Relaxation rate of a birth–death process with division

A count n = 0, 1, 2, … rises by one at rate b(n) = 4 + 2n (inflow + division) and falls by one at rate d(n) = 0.25n(n + 4) + min(n, 4) (recombination with an excess partner + service). Bound the generator's gap Δ, with no cut-off on n.

Bounds are rounded outwards (lower ones down, upper ones up), and the constant B in Hardy's inequality is rounded up. Percentages come from the printed bounds.

For any observable f, the differences f(n+1) − f(n) decay under a tridiagonal matrix whose row n is −d(n), a(n) = b(n) + d(n+1), −b(n+1). Constants drop out, so its lowest level is Δ. A positive trial vector with successive ratios v(n) gives Chen's Barta-type bound Δ ≥ inf κ(n), κ = a(n) − d(n)/v(n−1) − b(n+1)v(n).
With v = 1, κ = 0.5n − 0.75 for n ≥ 4, and runs 0.25, 0.75, 1.25, 1.75, 1.25, 1.75, …. Its least value is at n = 0, so Δ ≥ 1/4.

From π(n+1)/π(n) = b(n)/d(n+1), the equilibrium π runs 0.0784, 0.1393, 0.1672, 0.1621, 0.1351, 0.1063, 0.0783, 0.0539, 0.0347, 0.0208, 0.0118, 0.0062, 0.0031, …, with median 3. Hardy's inequality gives Δ ≥ 1/(4B), where B is the largest product of a tail's probability and the resistance Σ1/(πb) between it and the median. From the unrounded π, the largest on each side are 0.2177 × 1.944 for n ≤ 1 and 0.2115 × 1.905 for n ≥ 6. So Δ ≥ 1/(4 × 0.424) ≥ 0.589.

To force κ ≥ x, take p(n) = b(n+1)v(n) from the pivots p(n) = a(n) − x − b(n)d(n)/p(n−1):
n | b | d | a | p at x = 1.61, rounded down | at 1.63, up
0 | 4 | 0 | 6.25 | 4.64 | 4.62
1 | 6 | 2.25 | 11 | 6.48 | 6.448
2 | 8 | 5 | 16.25 | 8.467 | 8.417
3 | 10 | 8.25 | 22 | 10.64 | 10.57
4 | 12 | 12 | 27.25 | 12.1 | 12
5 | 14 | 15.25 | 33 | 13.74 | 13.58
6 | 16 | 19 | 39.25 | 15.51 | 15.24
7 | 18 | 23.25 | 46 | 17.4 | 16.91
8 | 20 | 28 | 53.25 | 19.45 | 18.51
9 | 22 | 33.25 | 61 | 21.78 | 19.86
10 | 24 | 39 | 69.25 | 24.66 | 20.5
11 | 26 | 45.25 | 78 | 28.68 | 18.98
12 | 28 | 52 | 87.25 | – | 8.908
13 | 30 | 59.25 | 97 | – | −104.1
As p(11) ≥ b(12), continue with v = 1. Then κ(12 + j) − 1.61 ≥ 0.5j + 3.64 ≥ 0, so Δ ≥ 1.61. The pivot −104.1 shows that a finite block has a level at or below 1.63, so Δ ≤ 1.63.

The same two tests, with x optimized:
pivots kept | tail v | Δ ≥ | Δ ≤ | width over the best upper bound | seconds
3 | 1 | 0.934 | 3.32 | 147% | 0.03
6 | 1 | 1.31 | 2.15 | 52% | 0.03
9 | 1 | 1.557 | 1.75 | 12% | 0.03
11 | 1 | 1.606 | 1.661 | 3.4% | 0.02
14 | 1 | 1.6199 | 1.6253 | 0.33% | 0.02
17 | 1 | 1.62093 | 1.62126 | 0.020% | 0.03
20 | 1 | 1.62098 | 1.62100 | 0.0012% | 0.03

So 1.62098 ≤ Δ ≤ 1.62100, a width of 0.0012% of the upper bound. Hardy reaches 36% of that bound, and v = 1 reaches 15%. The test function n has ⟨b⟩/Var n ≈ 11.2/6.34, about 1.09 times that bound (uncertified).